Effective mass along ∇z from the ground state's density, in a tetragonal lattice with space group P4̄n2

In the infinite continuum, H = −∇² + (∇²√ρ)/√ρ has ground state √ρ, where

ρ = 1 − 0.2 C₁ − 0.3 C₂ − 0.4 C₃
C₁ = cos x cos z + cos y cos z
C₂ = cos x sin z − cos y sin z
C₃ = sin x sin y sin z

The coordinates are the phases of the reciprocal basis vectors, in which ∇² = ∂x² + ∂y² + 1.5∂z². For small k along ∇z the lowest band is φ|k|². Bound φ = m/m*, which is also a mean-field condensate's superfluid fraction at this density.

Bounds are rounded outwards (lower ones down, upper ones up). Percentages come from the printed numbers.

For periodic u, the state √ρ exp(iκ(z + u)) has energy κ²J, where J = ⟨ρ|∇(z + u)|²⟩ is a mean over the cell. The best u is exact to order κ², so φ = min J/1.5. Subdividing the cell proves 0.37 ≤ ρ ≤ 1.63, so φ ≥ 0.37. By Cauchy–Schwarz, any conserved current also gives a lower bound. A uniform one gives φ ≥ 1/⟨1/ρ⟩ ≥ 0.90, and straight streamlines (Leggett) the mean of each line's harmonic mean, φ ≥ 0.90. At fixed z, ρ averages to 1, so no u(z) improves on φ ≤ 1.

Any u has a residual r = ∇·ρ∇(z + u), and correcting it would lower J by exactly ⟨r (−∇·ρ∇)⁻¹ r⟩. Replacing ρ there by its extremes puts the minimum between J − R/0.37 and J − R/1.63, where R = ⟨r (−∇²)⁻¹ r⟩. These twelve waves are needed, with −∇²f = tf:

wave | t | mean square
f₁ = cos x cos z − cos y cos z | 2.5 | 1/2
f₂ = cos x sin z + cos y sin z | 2.5 | 1/2
f₃ = sin x sin y cos z | 3.5 | 1/8
f₄ = cos 2x − cos 2y | 4 | 1
f₅ = sin 2x sin y + sin x sin 2y | 5 | 1/2
f₆ = sin 2z | 6 | 1/2
f₇ = cos x cos y sin 2z | 8 | 1/8
f₈ = cos 2x cos 2z − cos 2y cos 2z | 10 | 1/2
f₉ = cos 2x sin 2z + cos 2y sin 2z | 10 | 1/2
f₁₀ = sin 2x sin y cos 2z + sin x sin 2y cos 2z | 11 | 1/4
f₁₁ = sin 2x sin y sin 2z − sin x sin 2y sin 2z | 11 | 1/4
f₁₂ = cos 2x cos 2y sin 2z | 14 | 1/8

∇z·∇C₁ = −1.5 f₂, ∇z·∇C₂ = 1.5 f₁ and ∇z·∇C₃ = 1.5 f₃. So u = 0 has r = −0.45 f₁ + 0.3 f₂ − 0.6 f₃ and R = 0.45²×(1/2)/2.5 + 0.3²×(1/2)/2.5 + 0.6²×(1/8)/3.5 ≈ 0.07136, giving 0.871 ≤ φ ≤ 0.971, which gains nothing from below. Next vary u in f₁, f₂ and f₃.

−∇·(C₁∇f₁) = (1/2) f₄ + (5/4) f₈
−∇·(C₂∇f₁) = (3/2) f₆ − 4 f₇ + (5/4) f₉
−∇·(C₃∇f₁) = (5/4) f₁₁
−∇·(C₁∇f₂) = (3/2) f₆ + 4 f₇ + (5/4) f₉
−∇·(C₂∇f₂) = (1/2) f₄ − (5/4) f₈
−∇·(C₃∇f₂) = (1/2) f₅ − (5/4) f₁₀
−∇·(C₁∇f₃) = (3/4) f₅ + (3/2) f₁₀
−∇·(C₂∇f₃) = (3/2) f₁₁
−∇·(C₃∇f₃) = (3/8) f₆ − (5/8) f₉ + (7/8) f₁₂

With coefficients c₁, c₂ and c₃, J = 1.5 + 0.45 c₁ − 0.3 c₂ + 0.15 c₃ + 1.25 c₁² + 1.25 c₂² + 0.4375 c₃². Near its minimum, u = −0.18 f₁ + 0.12 f₂ − 0.17 f₃ has J ≈ 1.42864 and
r = −0.005 f₃ − 0.0015 f₅ − 0.0705 f₆ + 0.312 f₇ − 0.09 f₈ + 0.005 f₉ − 0.111 f₁₀ − 0.1665 f₁₁ − 0.0595 f₁₂.
Then R ≈ 0.00328 (its largest parts being 46% from f₇, 19% from f₁₁ and 13% from f₆), so 0.9465 ≤ φ ≤ 0.9511. The best u has the symmetry of ∇z·∇ρ, and all such waves up to a cutoff give:

symmetrized waves in u | J/1.5 ≤ | φ ≥ | φ ≤ | width/(1 − φ) | time
3 with t ≤ 3.5 | 0.9525 | 0.9464 | 0.9511 | 9.4% | 1 ms
8 with t ≤ 6.5 | 0.9522 | 0.9468 | 0.9510 | 8.4% | 1 ms
19 with t ≤ 11.5 | 0.95014 | 0.94966 | 0.95003 | 0.74% | 28 ms
43 with t ≤ 22 | 0.949967 | 0.949876 | 0.949947 | 0.14% | 1 ms
102 with t ≤ 38.5 | 0.9499285 | 0.9499237 | 0.9499274 | 0.0074% | 48 ms
227 with t ≤ 65 | 0.94992637 | 0.94992619 | 0.94992633 | 0.00028% | 24 ms

So 1.05271321 ≤ m*/m ≤ 1.05271337. Second order in ρ − 1 gives 1 − 0.07136/1.5, which is provably too high, by about 5.0% of 1 − φ. Along ∇x, φ lies in [0.9804, 0.9805], so that direction is lighter.

Changing the modulation gives:

ρ | second order | certified φ
1 − 0.1 C₁ − 0.15 C₂ − 0.2 C₃ | 0.9881 | [0.9879, 0.9880]
1 − 0.3 C₂ − 0.4 C₃ | 0.9644 | [0.9626, 0.9627]
1 − 0.2 C₁ − 0.4 C₃ | 0.9794 | [0.9789, 0.9790]
1 − 0.2 C₁ − 0.3 C₂ | 0.9610 | [0.9593, 0.9594]